Which types of cubic operator raise the lower bound

Example 1: Cl···H···SCH₃ with H1 2.57 Å from Cl and 1.34 Å from S (doublet), in 6-31G

The reacting complex Cl···H···SCH₃, with H1 2.57 Å from Cl and 1.34 Å from S, in a straight line. Its nuclei are fixed at these points, in Å:
H1 0.434 0.104 0
Cl −0.103 −2.41 0
S 0.714 1.414 0
C −1.016 1.984 0
H5 −1.518 1.63 −0.895
H6 −1.518 1.63 0.895
H7 −0.98 3.069 0
We keep 21 electrons in 32 localized ROHF/6-31G orbitals of the doublet, and freeze 22 core electrons. Filled in Hartree–Fock: 1 = σ(H1–S), 2 = s(Cl), 3 = p(Cl), 4 = pz(Cl), 5 = sp(S), 6 = pz(S), 7 = σ(S–C), 8 = σ(C–H5), 9 = σ(C–H6), 10 = σ(C–H7). Half filled: 11 = p′(Cl). Empty: 12 = σ*(H1–S), 13 = σ*(S–C), 14 = σ*(C–H5), 15 = σ*(C–H6), 16 = σ*(C–H7). Outer (empty, and beyond the valence shells): 17 = s on H1; 18–21 = s, px, py, pz on Cl; 22–25 = s, px, py, pz on S; 26–29 = s, px, py, pz on C; 30 = s on H5; 31 = s on H6; 32 = s on H7.

H is the Hamiltonian in these orbitals, defined by its integrals rounded to doubles, and E₀ is its lowest doublet energy, in this finite basis and not the continuum. Energies are in millihartree, measured from the Hartree–Fock energy, rounded to −897.08636 hartree. Hartree–Fock means the solution that our iterations reach, which need not be the lowest. Bounds are proved, rounding errors included, and other numbers are only computed. The bounds are rounded outwards, and the windows between them come from the printed numbers, as do percentages. A solve can stop short of its optimum, usually by under 0.1 millihartree, so two solves of the same program can differ slightly.

A lower bound L comes from a semidefinite program that writes H − L as a sum of squares, plus terms that vanish at this electron number and spin. The P, Q and G conditions supply the squares O†O in which O is a sum of terms a_p a_q (P), of terms a†_p a†_q (Q), or of terms a†_p a_q and a constant (G). The T2′ condition supplies (C + u)†(C + u) + (C + v)(C + v)†, whose three-body parts cancel. Here C is a sum of cubic terms a†_p a_q a_r, and u and v are sums of single annihilators. We take the state with S_z = S, and use the terms of T2′ that change S_z by ½. The dual program minimizes the energy over one- and two-electron density matrices that give the vanishing terms a zero mean and no allowed square a negative one. No real state need have these relaxed density matrices. A square's mean is a quadratic form in its coefficients, so each condition says that this form's matrix has no negative eigenvalue. To write it, we normal-order the terms with respect to Hartree–Fock, and count distinct products of spin-orbital operators as orthonormal.

An upper bound comes from a trial state, for which we try two or more choices of orbitals and starting point, suggested by a rough solve with T2′, and keep the most promising. Apart from the bound, we compute the state's second-order perturbation correction, from a random sample of its terms if there are too many to sum.

A selected-CI trial state of about 1 million determinants in localized orbitals gives E₀ ≤ −208.3, and second-order perturbation theory would lower its energy by 2.1. P, Q and G give E₀ ≥ −282.5, so the window between the bounds is 74.2 wide.

The whole T2′ matrix has rows for 32³ = 32768 index triples pqr. It gives E₀ ≥ −215.6, a window of 7.3. We now build it up by type, with u and v ranging over all orbitals. We sort the orbitals into classes: n = 2–6 (filled, on one atom); f = 1, 7–10 (other filled); h = 11 (half filled); e = 12–16 (empty valence); o = 17–32 (outer). A pattern such as o†no stands for the terms a†_p a_q a_r with p in o, one of q and r in n and the other in o, and ∗ is any orbital. Each round tries adding each of several patterns, and keeps the one that gains most. We stop after 11 rounds, or sooner if we have 94% of the whole matrix's gain or fewer than three candidates.

Before trying a change, we find the lowest and the fifth-lowest eigenvalue of the enlarged T2′ matrix at the present relaxed density matrices, in thousandths. A negative eigenvalue is a violation, and any above −0.05 is shown as 0.

We consider the patterns with at most one ∗. A round's candidates are those that hold under 45% of all triples and would add something, counting as one any that would add the same triples. If that makes 20 or more, we cut them down to those that would add at least 10% to our triples, or at least 2% of all triples. If there are more than twelve candidates, we make a quick estimate of the lowest eigenvalue with each, and try the seven with the lowest estimates, and four others at random.

Round 1. We try 11 of the 115 candidates.
pattern | new triples | lowest eigenvalue | fifth
n†e∗ | 1475 | −8.1 | −3.6
f†ne | 250 | 0 | 0
f†n∗ | 1475 | −7.9 | −3.1
f†ee | 125 | −8.4 | −0.3
f†eo | 800 | 0 | 0
f†e∗ | 1475 | −13.2 | −8.7
e†fh | 50 | 0 | 0
e†f∗ | 1475 | −7.4 | −6.0
∗†ff | 800 | −8.4 | −6.7
∗†hh | 32 | 0 | 0
∗†ee | 800 | −9.5 | −3.0
Gains (here and below, from the unrounded bounds), largest first: ∗†ff 6.6, e†f∗ 5.8, f†e∗ 5.7, ∗†ee 1.6, f†ee 1.3, n†e∗ 0.02, f†n∗ 0.01, f†ne 0.00, f†eo 0.00, e†fh 0.00, ∗†hh 0.00.
We add ∗†ff, which makes 800 triples and gives E₀ ≥ −275.9, a window of 67.6.

Round 2, with ∗†ff. We try 11 of the 84 candidates.
pattern | new triples | lowest eigenvalue | fifth
n†n∗ | 1475 | −11.5 | −7.2
n†eo | 800 | −1.5 | 0
n†e∗ | 1475 | −9.2 | −6.0
f†e∗ | 1475 | −10.2 | −7.5
e†n∗ | 1475 | −8.9 | −5.1
∗†nn | 800 | −8.9 | −5.1
∗†nf | 1600 | −11.2 | −6.9
∗†ne | 1600 | −9.5 | −6.0
∗†no | 5120 | −5.9 | −4.4
∗†fe | 1600 | −7.6 | −6.4
∗†ho | 1024 | −2.3 | −0.8
Gains, largest first: ∗†fe 8.3, f†e∗ 7.9, ∗†nf 6.9, n†n∗ 5.1, ∗†no 4.5, e†n∗ 4.3, n†e∗ 3.7, ∗†ne 3.6, ∗†nn 1.9, ∗†ho 0.09, n†eo 0.08.
We add ∗†fe, which makes 2400 triples and gives E₀ ≥ −267.6, a window of 59.3.

Round 3, with ∗†ff and ∗†fe. We try 11 of the 63 candidates.
pattern | new triples | lowest eigenvalue | fifth
n†n∗ | 1475 | −9.9 | −7.4
n†fo | 800 | −1.1 | −0.8
e†f∗ | 1100 | −3.0 | −2.5
e†eo | 800 | −1.2 | −0.8
o†e∗ | 3920 | −7.3 | −3.6
o†oo | 4096 | −2.2 | −1.9
o†o∗ | 12288 | −8.0 | −5.3
∗†nn | 800 | −9.4 | −5.3
∗†nf | 1600 | −7.6 | −4.5
∗†nh | 320 | −7.3 | −3.0
∗†ne | 1600 | −8.0 | −5.3
Gains, largest first: o†o∗ 13.0, ∗†nf 7.6, n†n∗ 5.8, e†f∗ 5.8, o†e∗ 5.0, ∗†ne 4.6, ∗†nn 3.4, o†oo 1.9, e†eo 1.2, n†fo 0.67, ∗†nh 0.12.
We add o†o∗, which makes 14688 triples and gives E₀ ≥ −254.5, a window of 46.2.

Round 4, with ∗†ff, ∗†fe and o†o∗. We try 11 of the 38 candidates.
pattern | new triples | lowest eigenvalue | fifth
n†n∗ | 1475 | −7.9 | −5.5
n†e∗ | 1225 | −5.3 | −4.7
n†o∗ | 3840 | −4.8 | −4.1
f†f∗ | 1100 | −2.1 | −1.0
f†eo | 800 | −1.6 | −0.4
e†n∗ | 1475 | −7.2 | −3.8
o†ne | 800 | −1.7 | −0.8
∗†nn | 800 | −8.1 | −2.8
∗†nf | 1600 | −6.0 | −3.8
∗†ne | 1600 | −6.0 | −4.9
∗†oo | 4096 | −2.1 | −1.4
Gains, largest first: ∗†nf 8.6, n†n∗ 7.9, n†o∗ 7.9, e†n∗ 7.7, ∗†ne 6.9, n†e∗ 6.1, ∗†nn 5.6, ∗†oo 3.4, f†f∗ 1.8, f†eo 1.7, o†ne 1.7.
We add ∗†nf, which makes 16288 triples and gives E₀ ≥ −245.9, a window of 37.6.

Round 5, with ∗†ff, ∗†fe, o†o∗ and ∗†nf. We try 11 of the 35 candidates.
pattern | new triples | lowest eigenvalue | fifth
n†n∗ | 1225 | −6.8 | −4.6
n†e∗ | 1225 | −4.8 | −3.4
n†o∗ | 3840 | −4.8 | −3.6
f†fo | 800 | −0.2 | −0.1
h†o∗ | 768 | −1.1 | −0.7
e†n∗ | 1225 | −6.0 | −3.3
e†fo | 800 | −1.1 | −0.9
e†o∗ | 3840 | −2.2 | −1.8
∗†nn | 800 | −8.8 | −3.8
∗†ne | 1600 | −5.3 | −3.7
∗†no | 2560 | −4.7 | −2.7
Gains, largest first: ∗†nn 9.2, n†n∗ 7.4, n†o∗ 7.2, ∗†ne 5.8, n†e∗ 5.2, e†n∗ 4.9, ∗†no 4.7, e†o∗ 4.2, e†fo 2.0, h†o∗ 0.74, f†fo 0.40.
We add ∗†nn, which makes 17088 triples and gives E₀ ≥ −236.7, a window of 28.4.

Round 6, with ∗†ff, ∗†fe, o†o∗, ∗†nf and ∗†nn. We try 11 of the 34 candidates.
pattern | new triples | lowest eigenvalue | fifth
n†no | 800 | −4.0 | −2.0
n†n∗ | 1100 | −4.8 | −3.4
n†o∗ | 3840 | −4.5 | −3.4
f†no | 800 | −0.1 | −0.1
f†fo | 800 | −0.1 | −0.1
f†o∗ | 3840 | −1.4 | −0.8
e†n∗ | 1100 | −3.2 | −1.5
e†e∗ | 1225 | −3.0 | −2.6
o†n∗ | 960 | −2.5 | −1.4
∗†ne | 1600 | −4.0 | −2.9
∗†no | 2560 | −4.4 | −2.4
Gains, largest first: n†o∗ 4.7, n†n∗ 4.0, ∗†ne 3.9, o†n∗ 3.6, ∗†no 3.5, f†o∗ 2.7, e†e∗ 2.3, n†no 2.2, e†n∗ 1.9, f†fo 0.35, f†no 0.22.
We add n†o∗, which makes 20928 triples and gives E₀ ≥ −232.1, a window of 23.8.

Round 7, with ∗†ff, ∗†fe, o†o∗, ∗†nf, ∗†nn and n†o∗. We try 11 of the 26 candidates.
pattern | new triples | lowest eigenvalue | fifth
f†n∗ | 1100 | −0.7 | −0.4
f†e∗ | 1225 | −2.2 | −1.6
e†n∗ | 1100 | −2.3 | −1.2
e†eo | 800 | −0.3 | −0.2
e†e∗ | 1225 | −2.9 | −2.2
e†o∗ | 3840 | −1.5 | −1.2
o†n∗ | 960 | −1.6 | −0.8
∗†ne | 1600 | −3.6 | −2.5
∗†fo | 1760 | −0.9 | −0.7
∗†ee | 800 | −2.6 | −1.9
∗†eo | 1760 | −1.1 | −0.4
Gains, largest first: f†e∗ 4.5, ∗†ee 4.2, ∗†ne 3.6, e†o∗ 2.9, o†n∗ 2.5, e†e∗ 2.3, ∗†fo 2.2, ∗†eo 1.8, e†n∗ 1.7, f†n∗ 0.60, e†eo 0.33.
We add f†e∗, which makes 22153 triples and gives E₀ ≥ −227.6, a window of 19.3.

Round 8, with ∗†ff, ∗†fe, o†o∗, ∗†nf, ∗†nn, n†o∗ and f†e∗. We try 11 of the 24 candidates.
pattern | new triples | lowest eigenvalue | fifth
h†o∗ | 768 | −0.9 | −0.6
e†n∗ | 1100 | −2.9 | −1.0
e†f∗ | 850 | −1.0 | −0.6
e†e∗ | 1225 | −3.0 | −1.9
e†o∗ | 3840 | −1.3 | −0.9
o†ne | 800 | −0.8 | −0.5
o†n∗ | 960 | −1.6 | −0.7
∗†ne | 1350 | −3.1 | −2.0
∗†no | 1760 | −1.0 | −0.5
∗†ee | 675 | −1.9 | −1.5
∗†eo | 960 | −0.5 | −0.2
Gains, largest first: ∗†ne 3.2, e†e∗ 2.5, ∗†ee 2.5, e†o∗ 2.3, o†n∗ 2.2, e†n∗ 1.8, e†f∗ 1.5, h†o∗ 1.3, ∗†no 0.97, o†ne 0.79, ∗†eo 0.43.
We add ∗†ne, which makes 23503 triples and gives E₀ ≥ −224.4, a window of 16.1.

Round 9, with ∗†ff, ∗†fe, o†o∗, ∗†nf, ∗†nn, n†o∗, f†e∗ and ∗†ne. We try 11 of the 20 candidates.
pattern | new triples | lowest eigenvalue | fifth
f†fo | 800 | −0.1 | −0.1
f†oo | 1280 | −0.5 | −0.4
h†o∗ | 768 | −0.8 | −0.7
e†n∗ | 850 | −0.7 | −0.3
e†f∗ | 850 | −0.8 | −0.6
e†e∗ | 975 | −1.0 | −0.6
e†o∗ | 3840 | −1.2 | −0.7
∗†no | 1760 | −1.1 | −0.4
∗†fo | 1760 | −0.7 | −0.6
∗†ee | 675 | −1.4 | −0.8
∗†oo | 2816 | −0.7 | −0.5
Gains, largest first: ∗†ee 2.1, e†o∗ 1.9, ∗†oo 1.8, h†o∗ 1.4, ∗†fo 1.4, e†f∗ 1.3, f†oo 1.2, e†e∗ 0.90, ∗†no 0.87, e†n∗ 0.47, f†fo 0.23.
We add ∗†ee, which makes 24178 triples and gives E₀ ≥ −222.3, a window of 14.0.

Round 10, with ∗†ff, ∗†fe, o†o∗, ∗†nf, ∗†nn, n†o∗, f†e∗, ∗†ne and ∗†ee. We try 11 of the 19 candidates.
pattern | new triples | lowest eigenvalue | fifth
f†n∗ | 850 | −0.3 | −0.1
f†fo | 800 | −0.1 | −0.1
f†f∗ | 850 | −0.3 | −0.1
f†o∗ | 3040 | −0.6 | −0.5
h†o∗ | 768 | −0.8 | −0.7
e†fo | 800 | −0.2 | −0.2
e†f∗ | 850 | −0.4 | −0.2
e†eo | 800 | −0.2 | −0.1
e†o∗ | 3840 | −0.5 | −0.3
∗†no | 1760 | −0.7 | −0.3
∗†oo | 2816 | −0.7 | −0.5
Gains, largest first: ∗†oo 1.9, f†o∗ 1.7, h†o∗ 1.4, e†o∗ 1.4, e†f∗ 0.87, e†fo 0.70, ∗†no 0.69, e†eo 0.27, f†f∗ 0.26, f†fo 0.20, f†n∗ 0.17.
We add ∗†oo, which makes 26994 triples and gives E₀ ≥ −220.4, a window of 12.1.

Round 11, with ∗†ff, ∗†fe, o†o∗, ∗†nf, ∗†nn, n†o∗, f†e∗, ∗†ne, ∗†ee and ∗†oo. We try 11 of the 15 candidates.
pattern | new triples | lowest eigenvalue | fifth
f†no | 800 | −0.3 | −0.1
f†n∗ | 850 | −0.3 | −0.2
f†fo | 800 | −0.2 | −0.1
f†f∗ | 850 | −0.4 | −0.2
f†o∗ | 1760 | −0.4 | −0.2
e†n∗ | 850 | −0.2 | −0.1
e†f∗ | 850 | −0.3 | −0.2
e†e∗ | 850 | −0.4 | −0.1
∗†no | 1760 | −0.7 | −0.3
∗†fo | 1760 | −0.3 | −0.2
∗†eo | 960 | −0.3 | −0.2
Gains, largest first: ∗†fo 0.78, ∗†no 0.75, e†f∗ 0.60, ∗†eo 0.58, f†o∗ 0.50, e†e∗ 0.41, f†f∗ 0.31, f†fo 0.26, e†n∗ 0.26, f†n∗ 0.24, f†no 0.20.
We add ∗†fo, which makes 28754 triples and gives E₀ ≥ −219.6, a window of 11.3.

So 88% of the triples gain 62.9 of the possible 66.9, or 94%.

Example 2: Cl···H···SCH₃ with H1 1.67 Å from Cl and 1.45 Å from S (doublet), in 6-31G

The definitions and methods carry over from above, with every symbol now referring to this example.

The reacting complex Cl···H···SCH₃, with H1 1.67 Å from Cl and 1.45 Å from S, in a straight line. Its nuclei are fixed at these points, in Å:
H1 0.346 −0.307 0
Cl −0.002 −1.94 0
S 0.649 1.111 0
C −1.081 1.682 0
H5 −1.583 1.327 −0.895
H6 −1.583 1.327 0.895
H7 −1.045 2.766 0
We keep 21 electrons in 32 localized ROHF/6-31G orbitals of the doublet, and freeze 22 core electrons. Filled in Hartree–Fock: 1 = σ(H1–Cl), 2 = σ(H1–S), 3 = s(Cl), 4 = pz(Cl), 5 = p(Cl), 6 = sp(S), 7 = σ(S–C), 8 = σ(C–H5), 9 = σ(C–H6), 10 = σ(C–H7). Half filled: 11 = pz(S). Empty: 12 = σ*(Cl–H1–S), 13 = σ*(S–C), 14 = σ*(C–H5), 15 = σ*(C–H6), 16 = σ*(C–H7). Outer (empty, and beyond the valence shells): 17 = s on H1; 18–21 = s, px, py, pz on Cl; 22–25 = s, px, py, pz on S; 26–29 = s, px, py, pz on C; 30 = s on H5; 31 = s on H6; 32 = s on H7.

Energies are in millihartree, measured from the Hartree–Fock energy, rounded to −897.05926 hartree.

A selected-CI trial state of about 1 million determinants in localized orbitals gives E₀ ≤ −226.1, and second-order perturbation theory would lower its energy by 5.3. P, Q and G give E₀ ≥ −312.5, so the window between the bounds is 86.4 wide.

The whole T2′ matrix has rows for 32³ = 32768 index triples pqr. It gives E₀ ≥ −234.5, a window of 8.4. We now build it up by type, with u and v ranging over all orbitals. We sort the orbitals into classes: f = 1–10 (filled); h = 11 (half filled); e = 12–16 (empty valence); o = 17–32 (outer). A pattern such as o†fo stands for the terms a†_p a_q a_r with p in o, one of q and r in f and the other in o, and ∗ is any orbital. Each round tries adding each of several patterns, and keeps the one that gains most per new triple.

We consider the patterns with at most one ∗. If there are more than twelve candidates, we make a quick estimate of the lowest eigenvalue with each, and try the seven with the lowest ratio of that to (new triples)^0.6, and four others at random.

Round 1. We try 11 of the 66 candidates.
pattern | new triples | lowest eigenvalue | fifth
f†ee | 250 | −8.5 | 0
h†ff | 100 | 0 | 0
h†fe | 100 | −3.1 | −0.3
h†f∗ | 540 | −5.3 | −3.9
h†e∗ | 295 | −5.5 | −0.7
e†ff | 500 | −6.4 | −4.2
o†fo | 5120 | −2.6 | −1.6
∗†ff | 3200 | −22.4 | −12.6
∗†fh | 640 | −6.8 | −2.0
∗†ee | 800 | −9.1 | −2.7
∗†eo | 5120 | −0.6 | −0.5
Gains (here and below, from the unrounded bounds), largest first: ∗†ff 18.9, e†ff 1.7, o†fo 1.6, ∗†ee 1.5, f†ee 1.2, h†f∗ 0.30, ∗†fh 0.06, h†e∗ 0.04, h†fe 0.01, ∗†eo 0.01, h†ff 0.00.
We add ∗†ff, which makes 3200 triples and gives E₀ ≥ −293.5, a window of 67.4.

Round 2, with ∗†ff. We try 11 of the 38 candidates.
pattern | new triples | lowest eigenvalue | fifth
f†fe | 1000 | −13.2 | −7.4
f†eo | 1600 | −2.1 | −1.0
f†e∗ | 2950 | −14.3 | −11.0
h†f∗ | 440 | −13.0 | −4.3
e†fe | 500 | −6.8 | −5.1
o†fh | 320 | −4.8 | −2.6
o†f∗ | 7040 | −9.5 | −5.3
o†e∗ | 4720 | −10.0 | −5.3
∗†fh | 640 | −15.7 | −9.2
∗†he | 320 | −6.4 | −3.9
∗†ee | 800 | −7.7 | −6.6
Gains, largest first: o†f∗ 14.0, f†e∗ 13.2, ∗†fh 11.5, o†e∗ 7.7, f†fe 7.4, o†fh 4.4, e†fe 4.2, ∗†ee 4.0, h†f∗ 3.4, ∗†he 2.5, f†eo 0.55.
We add ∗†fh, which makes 3840 triples and gives E₀ ≥ −282.1, a window of 56.0.

Round 3, with ∗†ff and ∗†fh. We try 11 of the 33 candidates.
pattern | new triples | lowest eigenvalue | fifth
f†fe | 1000 | −12.0 | −8.8
f†h∗ | 430 | −1.9 | −1.3
f†e∗ | 2950 | −14.3 | −10.4
h†f∗ | 420 | −5.1 | −3.6
e†fe | 500 | −6.6 | −4.8
e†e∗ | 1475 | −10.2 | −7.7
o†fe | 1600 | −4.6 | −2.8
o†e∗ | 4720 | −9.5 | −4.8
o†oo | 4096 | −2.7 | −1.8
∗†fe | 3200 | −14.9 | −11.0
∗†ee | 800 | −7.4 | −6.5
Gains, largest first: ∗†fe 13.9, f†e∗ 11.4, o†e∗ 7.7, e†e∗ 7.4, f†fe 6.2, e†fe 4.5, ∗†ee 3.6, o†fe 3.5, o†oo 3.2, h†f∗ 1.0, f†h∗ 0.86.
We add e†fe, which makes 4340 triples and gives E₀ ≥ −277.6, a window of 51.5.

Round 4, with ∗†ff, ∗†fh and e†fe. We try 11 of the 28 candidates.
pattern | new triples | lowest eigenvalue | fifth
f†fe | 1000 | −10.0 | −6.6
f†f∗ | 4200 | −11.5 | −7.8
f†e∗ | 2950 | −15.4 | −8.9
h†o∗ | 768 | −5.1 | −3.0
e†eo | 800 | −1.8 | −1.3
e†e∗ | 975 | −5.7 | −3.9
o†fe | 1600 | −3.1 | −2.4
o†ho | 512 | −3.0 | −1.8
o†e∗ | 4720 | −8.1 | −4.0
∗†fe | 2700 | −10.6 | −7.1
∗†ee | 800 | −7.8 | −5.1
Gains, largest first: f†f∗ 11.1, f†e∗ 10.8, ∗†fe 9.4, o†e∗ 8.5, f†fe 5.2, o†fe 3.8, ∗†ee 3.5, e†e∗ 2.9, h†o∗ 1.9, o†ho 1.8, e†eo 1.6.
We add f†fe, which makes 5340 triples and gives E₀ ≥ −272.3, a window of 46.2.

Round 5, with ∗†ff, ∗†fh, e†fe and f†fe. We try 11 of the 25 candidates.
pattern | new triples | lowest eigenvalue | fifth
f†eo | 1600 | −2.3 | −1.4
f†e∗ | 1950 | −5.4 | −4.0
h†o∗ | 768 | −5.0 | −3.1
e†e∗ | 975 | −3.2 | −2.2
e†oo | 1280 | −1.1 | −0.7
o†fe | 1600 | −3.2 | −2.3
o†h∗ | 688 | −3.3 | −2.7
∗†fe | 1700 | −3.4 | −2.4
∗†fo | 10240 | −8.4 | −4.7
∗†ho | 1024 | −3.8 | −2.5
∗†ee | 800 | −3.6 | −2.2
Gains, largest first: ∗†fo 17.8, f†e∗ 5.5, o†h∗ 4.2, ∗†fe 4.1, o†fe 3.7, ∗†ho 3.6, ∗†ee 2.8, e†e∗ 2.5, f†eo 2.4, h†o∗ 2.1, e†oo 1.1.
We add o†h∗, which makes 6028 triples and gives E₀ ≥ −268.2, a window of 42.1.

Round 6, with ∗†ff, ∗†fh, e†fe, f†fe and o†h∗. We try 11 of the 23 candidates.
pattern | new triples | lowest eigenvalue | fifth
f†e∗ | 1950 | −5.2 | −3.8
h†o∗ | 768 | −4.3 | −2.6
e†fo | 1600 | −2.3 | −2.0
e†e∗ | 975 | −3.1 | −1.8
e†oo | 1280 | −0.9 | −0.7
o†fe | 1600 | −3.4 | −2.4
o†f∗ | 6720 | −4.6 | −4.0
o†eo | 2560 | −3.8 | −2.4
o†o∗ | 11776 | −5.5 | −4.5
∗†fe | 1700 | −3.5 | −2.5
∗†ee | 800 | −3.3 | −2.1
Gains, largest first: o†o∗ 14.0, o†f∗ 13.9, f†e∗ 5.8, e†fo 4.6, ∗†fe 4.5, o†fe 4.0, o†eo 3.5, ∗†ee 2.8, e†e∗ 2.7, h†o∗ 1.8, e†oo 1.1.
We add ∗†ee, which makes 6828 triples and gives E₀ ≥ −265.4, a window of 39.3.

Round 7, with ∗†ff, ∗†fh, e†fe, f†fe, o†h∗ and ∗†ee. We try 11 of the 22 candidates.
pattern | new triples | lowest eigenvalue | fifth
f†eo | 1600 | −2.9 | −2.1
f†e∗ | 1700 | −3.7 | −2.6
f†o∗ | 7680 | −7.6 | −4.9
h†o∗ | 768 | −4.3 | −2.4
e†eo | 800 | −0.7 | −0.5
o†fe | 1600 | −3.3 | −2.5
o†f∗ | 6720 | −4.9 | −4.1
o†e∗ | 4160 | −4.0 | −3.1
∗†fe | 1700 | −3.3 | −2.6
∗†fo | 10240 | −8.1 | −4.7
∗†oo | 8192 | −3.4 | −3.0
Gains, largest first: ∗†fo 18.9, f†o∗ 15.8, o†f∗ 15.3, o†e∗ 8.0, ∗†oo 6.8, ∗†fe 4.6, f†e∗ 4.5, o†fe 4.2, f†eo 3.9, h†o∗ 2.1, e†eo 1.1.
We add h†o∗, which makes 7596 triples and gives E₀ ≥ −263.3, a window of 37.2.

Round 8, with ∗†ff, ∗†fh, e†fe, f†fe, o†h∗, ∗†ee and h†o∗. We try 11 of the 21 candidates.
pattern | new triples | lowest eigenvalue | fifth
f†eo | 1600 | −3.1 | −2.1
f†e∗ | 1700 | −3.8 | −2.5
f†o∗ | 7680 | −7.4 | −4.9
e†fo | 1600 | −2.5 | −2.1
e†oo | 1280 | −0.9 | −0.6
o†fe | 1600 | −3.3 | −2.4
o†fo | 5120 | −4.8 | −3.7
o†eo | 2560 | −3.5 | −2.2
∗†fe | 1700 | −3.3 | −2.4
∗†fo | 9920 | −7.7 | −4.7
∗†oo | 7936 | −3.2 | −2.6
Gains, largest first: ∗†fo 17.9, f†o∗ 16.3, o†fo 11.0, ∗†oo 6.4, e†fo 5.0, f†e∗ 4.8, ∗†fe 4.5, f†eo 4.2, o†fe 4.1, o†eo 3.9, e†oo 1.0.
We add e†fo, which makes 9196 triples and gives E₀ ≥ −258.3, a window of 32.2.

Round 9, with ∗†ff, ∗†fh, e†fe, f†fe, o†h∗, ∗†ee, h†o∗ and e†fo. We try 11 of the 20 candidates.
pattern | new triples | lowest eigenvalue | fifth
f†fo | 3200 | −2.4 | −1.5
f†eo | 1600 | −1.5 | −1.0
f†e∗ | 1700 | −2.4 | −1.2
f†o∗ | 7680 | −5.4 | −3.2
o†fe | 1600 | −2.9 | −2.1
o†fo | 5120 | −4.3 | −3.0
o†eo | 2560 | −3.3 | −1.9
o†oo | 4096 | −1.9 | −1.5
o†o∗ | 11776 | −4.5 | −3.5
∗†fe | 1700 | −2.9 | −2.2
∗†fo | 8320 | −6.1 | −3.3
Gains, largest first: ∗†fo 12.9, f†o∗ 12.7, o†o∗ 12.7, o†fo 9.6, f†fo 5.2, ∗†fe 4.1, o†fe 3.6, o†eo 2.9, f†e∗ 2.7, o†oo 2.7, f†eo 2.3.
We add ∗†fe, which makes 10896 triples and gives E₀ ≥ −254.2, a window of 28.1.

Round 10, with ∗†ff, ∗†fh, e†fe, f†fe, o†h∗, ∗†ee, h†o∗, e†fo and ∗†fe. We try 11 of the 16 candidates.
pattern | new triples | lowest eigenvalue | fifth
f†fo | 3200 | −2.4 | −1.5
f†eo | 1600 | −1.2 | −0.8
f†e∗ | 1700 | −2.0 | −1.1
f†oo | 2560 | −2.5 | −1.1
f†o∗ | 7680 | −5.3 | −3.1
e†eo | 800 | −0.5 | −0.3
e†e∗ | 850 | −1.2 | −0.6
e†o∗ | 2240 | −0.8 | −0.5
o†fo | 5120 | −4.2 | −3.1
o†eo | 2560 | −2.9 | −2.0
∗†fo | 8320 | −6.1 | −3.4
Gains, largest first: ∗†fo 12.3, f†o∗ 11.7, o†fo 9.3, f†fo 4.7, f†oo 3.2, o†eo 2.9, f†e∗ 2.4, f†eo 1.9, e†o∗ 1.5, e†e∗ 1.1, e†eo 0.74.
We add o†fo, which makes 16016 triples and gives E₀ ≥ −244.9, a window of 18.8.

Round 11, with ∗†ff, ∗†fh, e†fe, f†fe, o†h∗, ∗†ee, h†o∗, e†fo, ∗†fe and o†fo. We try 11 of the 14 candidates.
pattern | new triples | lowest eigenvalue | fifth
f†fo | 3200 | −2.2 | −0.6
f†eo | 1600 | −1.2 | −0.7
f†e∗ | 1700 | −1.8 | −0.9
f†o∗ | 7680 | −3.6 | −1.8
e†eo | 800 | −0.2 | −0.2
e†e∗ | 850 | −1.0 | −0.4
e†oo | 1280 | −0.2 | −0.1
e†o∗ | 2240 | −0.7 | −0.3
o†eo | 2560 | −1.9 | −0.7
o†oo | 4096 | −0.9 | −0.7
∗†eo | 4960 | −2.0 | −1.3
Gains, largest first: f†o∗ 6.8, ∗†eo 3.8, f†fo 3.0, f†e∗ 2.8, f†eo 2.3, o†eo 1.5, e†o∗ 1.2, o†oo 1.2, e†e∗ 1.0, e†eo 0.63, e†oo 0.36.
We add f†e∗, which makes 17716 triples and gives E₀ ≥ −242.0, a window of 15.9.

So 54% of the triples gain 70.5 of the possible 78.0, or 90%.

Example 3: the chloromethyl radical with its C–Cl bond stretched to 2.65 Å, in 6-31G

The definitions and methods carry over from above, with every symbol now referring to this example.

The chloromethyl radical (CH₂Cl, SMILES [CH2]Cl), with its C–Cl bond stretched from 1.68 to 2.65 Å. Its nuclei are fixed at these points, in Å:
C 0 0 −1.761
Cl 0 0 0.889
H3 0 0.941 −2.27
H4 0 −0.941 −2.27
We keep 13 electrons in 20 localized ROHF/6-31G orbitals of the doublet, and freeze 12 core electrons. Filled in Hartree–Fock: 1 = σ(C–Cl), 2 = σ(C–H3), 3 = σ(C–H4), 4 = s(Cl), 5 = px(Cl), 6 = py(Cl). Half filled: 7 = px(C). Empty: 8 = σ*(C–Cl), 9 = σ*(C–H3), 10 = σ*(C–H4). Outer (empty, and beyond the valence shells): 11–14 = s, px, py, pz on C; 15–18 = s, px, py, pz on Cl; 19 = s on H3; 20 = s on H4.

Energies are in millihartree, measured from the Hartree–Fock energy, rounded to −498.30807 hartree.

A selected-CI trial state of about 1 million determinants in natural orbitals gives E₀ ≤ −178.2, and second-order perturbation theory would lower its energy by 0.05. P, Q and G give E₀ ≥ −216.4, so the window between the bounds is 38.2 wide.

The whole T2′ matrix has rows for 20³ = 8000 index triples pqr. It gives E₀ ≥ −179.7, a window of 1.5. We now build it up by type, with u and v ranging over all orbitals. We sort the orbitals into classes: f = 1–6 (filled); h = 7 (half filled); e = 8–20 (empty). A pattern such as e†fe stands for the terms a†_p a_q a_r with p in e, one of q and r in f and the other in e, and ∗ is any orbital. Each round tries adding each of several patterns, and keeps the one that gains most.

We consider the patterns with at most one ∗. If there are more than twelve candidates, we make a quick estimate of the lowest eigenvalue with each, and try the seven with the lowest estimates, and four others at random.

Round 1. We try 11 of the 32 candidates.
pattern | new triples | lowest eigenvalue | fifth
f†f∗ | 1224 | −6.8 | −5.4
f†e∗ | 2106 | −13.8 | −8.1
h†hh | 1 | 0 | 0
h†ee | 169 | 0 | 0
h†e∗ | 351 | −8.6 | −1.8
e†f∗ | 2652 | −8.9 | −6.2
e†hh | 13 | 0 | 0
e†he | 338 | −1.9 | −0.5
∗†fh | 240 | −6.6 | −4.9
∗†fe | 3120 | −7.6 | −5.9
∗†ee | 3380 | −9.8 | −6.4
Gains (here and below, from the unrounded bounds), largest first: e†f∗ 12.5, ∗†fe 8.9, f†e∗ 6.1, ∗†ee 5.1, f†f∗ 2.1, ∗†fh 0.48, h†e∗ 0.21, e†he 0.06, h†hh 0.00, h†ee 0.00, e†hh 0.00.
We add e†f∗, which makes 2652 triples and gives E₀ ≥ −203.9, a window of 25.7.

Round 2, with e†f∗. We try 11 of the 16 candidates.
pattern | new triples | lowest eigenvalue | fifth
f†ff | 216 | −6.4 | −4.4
f†fe | 936 | −6.5 | −4.9
f†f∗ | 1224 | −11.8 | −8.9
f†h∗ | 234 | −12.0 | −6.7
f†ee | 1014 | −5.9 | −2.8
f†e∗ | 2106 | −12.7 | −7.6
h†f∗ | 204 | −7.2 | −2.7
h†e∗ | 351 | −7.5 | −2.3
∗†ff | 252 | −6.9 | −5.0
∗†fe | 1092 | −7.2 | −4.9
∗†ee | 3380 | −8.1 | −5.2
Gains, largest first: f†f∗ 12.5, f†e∗ 11.7, ∗†ee 8.3, ∗†fe 8.0, f†fe 7.4, ∗†ff 6.7, f†ff 6.1, h†f∗ 4.8, f†ee 4.5, f†h∗ 3.1, h†e∗ 2.4.
We add f†f∗, which makes 3876 triples and gives E₀ ≥ −191.4, a window of 13.2.

Round 3, with e†f∗ and f†f∗.
pattern | new triples | lowest eigenvalue | fifth
f†h∗ | 162 | −2.2 | −1.1
f†ee | 1014 | −4.4 | −2.8
f†e∗ | 1170 | −5.5 | −3.3
h†f∗ | 204 | −2.8 | −1.1
h†ee | 169 | −0.3 | −0.1
h†e∗ | 351 | −3.6 | −1.1
e†he | 338 | −3.2 | −1.3
e†h∗ | 351 | −3.3 | −1.6
e†ee | 2197 | −2.7 | −1.9
∗†he | 520 | −4.0 | −2.5
∗†ee | 3380 | −5.3 | −3.5
Gains, largest first: ∗†ee 7.2, f†e∗ 4.6, e†ee 4.2, f†ee 3.9, ∗†he 3.8, h†f∗ 2.4, h†e∗ 2.3, e†h∗ 2.1, e†he 1.9, f†h∗ 1.1, h†ee 0.26.
We add ∗†ee, which makes 7256 triples and gives E₀ ≥ −184.2, a window of 6.0.

Round 4, with e†f∗, f†f∗ and ∗†ee. We try 11 of the 16 candidates.
pattern | new triples | lowest eigenvalue | fifth
f†he | 156 | −1.3 | −0.7
h†ff | 36 | −0.9 | −0.3
h†fe | 156 | −1.0 | −0.7
h†f∗ | 204 | −1.9 | −1.0
h†he | 26 | −2.9 | −0.2
h†h∗ | 39 | −3.4 | −0.7
h†e∗ | 182 | −3.0 | −0.8
e†hh | 13 | −2.2 | −0.2
e†h∗ | 351 | −2.4 | −0.9
∗†hh | 20 | −3.3 | −0.4
∗†he | 520 | −3.8 | −1.8
Gains, largest first: ∗†he 2.7, h†f∗ 2.0, e†h∗ 1.6, h†h∗ 1.4, h†e∗ 1.4, h†he 0.82, f†he 0.70, h†fe 0.69, ∗†hh 0.66, h†ff 0.63, e†hh 0.22.
We add ∗†he, which makes 7776 triples and gives E₀ ≥ −181.5, a window of 3.3.

So 97% of the triples gain 34.9 of the possible 36.7, or 95%.